Closed walks for free fermions on the infinite square-kagome lattice

Each site has one fermion mode, and the number of particles is free. Letters name the sites of a cell, subscripts give the cell's coordinates, and H is the sum of h over all translations. Enclose the ground-state energy per cell, e₀, for
  (a) h = (a₀₀†b₀₀ + b₀₀†c₀₀ + c₀₀†d₀₀ + a₀₀†d₀₀ − a₀₀†f₀₀ − b₀₀†f₀₀ − f₀₀†c₁₀ − f₀₀†d₁₀ − b₀₀†g₀₀ − c₀₀†g₀₀ − g₀₀†a₀₁ − g₀₀†d₀₁ + h.c.) − a₀₀†a₀₀ − b₀₀†b₀₀ − c₀₀†c₀₀ − d₀₀†d₀₀ + f₀₀†f₀₀ + g₀₀†g₀₀
  (b) h = (−a₀₀†b₀₀ − b₀₀†c₀₀ − c₀₀†d₀₀ − a₀₀†d₀₀ − 2a₀₀†f₀₀ − 2b₀₀†f₀₀ − 2f₀₀†c₁₀ − 2f₀₀†d₁₀ − 2b₀₀†g₀₀ − 2c₀₀†g₀₀ − 2g₀₀†a₀₁ − 2g₀₀†d₀₁ + h.c.)
  (c) h = (−2a₀₀†b₀₀ − 2b₀₀†c₀₀ − 2c₀₀†d₀₀ − 2a₀₀†d₀₀ − a₀₀†f₀₀ − b₀₀†f₀₀ − f₀₀†c₁₀ − f₀₀†d₁₀ − b₀₀†g₀₀ − c₀₀†g₀₀ − g₀₀†a₀₁ − g₀₀†d₀₁ + h.c.)
  (d) h = (−a₀₀†b₀₀ − b₀₀†c₀₀ − c₀₀†d₀₀ − a₀₀†d₀₀ − a₀₀†f₀₀ − b₀₀†f₀₀ − f₀₀†c₁₀ − f₀₀†d₁₀ − b₀₀†g₀₀ − c₀₀†g₀₀ − g₀₀†a₀₁ − g₀₀†d₀₁ + h.c.)

Bounds, including intermediate ones, are rounded outwards (lower ones down, upper ones up). Percentages come from the rounded numbers as printed.

(a) Let T be the one-particle matrix, with traces per cell. Filling its negative levels gives e₀ = (tr T − S)/2, with S = tr |T|. S is bounded through the traces of powers of T, which are sums over closed walks. Here tr T = −2. Applied to each site's unit vector, T, T² and T³ give the nonzero amplitudes (with × marking repeats)
  site a (and b, c, d, in another order): {−1 ×3, 1 ×2}, {−1 ×6, 1 ×4, 2, 5}, {−7 ×2, −5, −2 ×3, −1 ×4, 1 ×12, 10 ×2}
  site f (and g): {−1 ×4, 1}, {−1 ×8, 1 ×4, 5}, {−7 ×4, −2 ×4, −1 ×8, 2 ×2, 3 ×4, 9}
Their squared norms add up to tr T² = 4·5 + 2·5 = 30, tr T⁴ = 4·39 + 2·37 = 230 and tr T⁶ = 4·351 + 2·345 = 2094. By Hölder's inequality, √((tr T²)³/tr T⁴) ≤ S ≤ √(n tr T²) for n sites. That is √(30³/230) ≤ S ≤ √(6·30), or 10.8347 ≤ S ≤ 13.4165.

By the rows' sums of absolute values, every level has a size x between 0 and 5. Sum over the levels a polynomial that is nonnegative there, and whose only odd power is x:
  (x − 2)²(5 − x)(x + 9) = −x⁴ + 57x² − 196x + 180, so S ≤ (−230 + 57·30 + 180·6)/196 = 640/49 ≤ 13.0613
  (x² − 5x + 6)²(x² + 10x + 31) = x⁶ − 32x⁴ + 583x² − 1500x + 1116, so S ≤ (2094 − 32·230 + 583·30 + 1116·6)/1500 = 946/75 ≤ 12.6134
  x(2x − 5)²(5 − x)(8x² + 80x + 225) = −32x⁶ + 1300x⁴ − 18125x² + 28125x, so S ≥ (32·2094 − 1300·230 + 18125·30)/28125 ≥ 11.0847
Finally, e₀ = (−2 − S)/2.

Hence −7.3067 ≤ e₀ ≤ −6.5423, a gap of 14% of the upper bound's depth below the spectrum's mean (at −1). A grid of wavevectors gives −7.102 (uncertified).

(b) Here tr T = 0. Applied to each site's unit vector, T, T² and T³ give the nonzero amplitudes
  site a (and b, c, d): {−2 ×2, −1 ×2}, {2 ×5, 4 ×6, 10}, {−44 ×2, −20 ×2, −16 ×2, −12 ×2, −8 ×8, −4 ×8}
  site f (and g): {−2 ×4}, {2 ×8, 4 ×4, 16}, {−44 ×4, −16, −12 ×4, −8 ×14}
So tr T² = 4·10 + 2·16 = 72, tr T⁴ = 4·216 + 2·352 = 1568 and tr T⁶ = 4·6112 + 2·9472 = 43392. By Hölder's inequality, √(72³/1568) ≤ S ≤ √(6·72), or 15.4285 ≤ S ≤ 20.7847.

Now x ≤ 8:
  (x − 3)²(8 − x)(x + 14) = −x⁴ + 139x² − 726x + 1008, so S ≤ (−1568 + 139·72 + 1008·6)/726 = 7244/363 ≤ 19.9560
  (x² − 8x + 13)²(x² + 16x + 77) = x⁶ − 89x⁴ + 3771x² − 13312x + 13013, so S ≤ (43392 − 89·1568 + 3771·72 + 13013·6)/13312 ≤ 19.0378
Finally, e₀ = −S/2.

Hence −9.5189 ≤ e₀ ≤ −7.7142, a gap of 23% of the upper bound's depth below the spectrum's mean (at 0). A grid of wavevectors gives −9.050.

(c) Here tr T = 0. Applied to each site's unit vector, T, T² and T³ give the nonzero amplitudes
  site a (and b, c, d): {−2 ×2, −1 ×2}, {1 ×6, 2 ×4, 8, 10}, {−40 ×2, −13 ×2, −9 ×2, −8 ×2, −4 ×4, −2 ×8, −1 ×4}
  site f (and g): {−1 ×4}, {1 ×4, 2 ×8, 4}, {−13 ×4, −9 ×4, −8, −4 ×6, −1 ×8}
So tr T² = 4·10 + 2·4 = 48, tr T⁴ = 4·186 + 2·52 = 848 and tr T⁶ = 4·3928 + 2·1168 = 18048. By Hölder's inequality, √(48³/848) ≤ S ≤ √(6·48), or 11.4199 ≤ S ≤ 16.9706.

Now x ≤ 6:
  (2x − 5)²(6 − x)(x + 11) = −4x⁴ + 339x² − 1445x + 1650, so S ≤ (−4·848 + 339·48 + 1650·6)/1445 = 268/17 ≤ 15.7648
  (x² − 6x + 7)²(x² + 12x + 43) = x⁶ − 51x⁴ + 1191x² − 3024x + 2107, so S ≤ (18048 − 51·848 + 1191·48 + 2107·6)/3024 = 7435/504 ≤ 14.7520
  x(x − 4)²(6 − x)(7x² + 98x + 400) = −7x⁶ + 524x⁴ − 16192x² + 38400x, so S ≥ (7·18048 − 524·848 + 16192·48)/38400 = 287/24 ≥ 11.9583
Finally, e₀ = −S/2.

Hence −7.3760 ≤ e₀ ≤ −5.9791, a gap of 23% of the upper bound's depth below the spectrum's mean (at 0). A grid of wavevectors gives −7.047.

(d) Here tr T = 0. Applied to each site's unit vector, T, T² and T³ give the nonzero amplitudes
  site a (and b, c, d): {−1 ×4}, {1 ×10, 2, 4}, {−8 ×2, −7 ×2, −4 ×2, −3 ×2, −2 ×4, −1 ×12}
  site f (and g): {−1 ×4}, {1 ×12, 4}, {−7 ×4, −4, −3 ×4, −2 ×6, −1 ×8}
So tr T² = 4·4 + 2·4 = 24, tr T⁴ = 4·30 + 2·28 = 176 and tr T⁶ = 4·304 + 2·280 = 1776. By Hölder's inequality, √(24³/176) ≤ S ≤ √(6·24), or 8.8625 ≤ S ≤ 12.

Now x ≤ 4:
  (2x − 3)²(4 − x)(x + 7) = −4x⁴ + 139x² − 363x + 252, so S ≤ (−4·176 + 139·24 + 252·6)/363 = 4144/363 ≤ 11.4160
  (x² − 5x + 5)²(x² + 10x + 30) = x⁶ − 35x⁴ + 575x² − 1250x + 750, so S ≤ (1776 − 35·176 + 575·24 + 750·6)/1250 = 11.1328
  x(2x − 5)²(4 − x)(36x² + 324x + 845) = −144x⁶ + 4504x⁴ − 56325x² + 84500x, so S ≥ (144·1776 − 4504·176 + 56325·24)/84500 = 3134/325 ≥ 9.6430
Finally, e₀ = −S/2.

Hence −5.5664 ≤ e₀ ≤ −4.8215, a gap of 15% of the upper bound's depth below the spectrum's mean (at 0). A grid of wavevectors gives −5.309.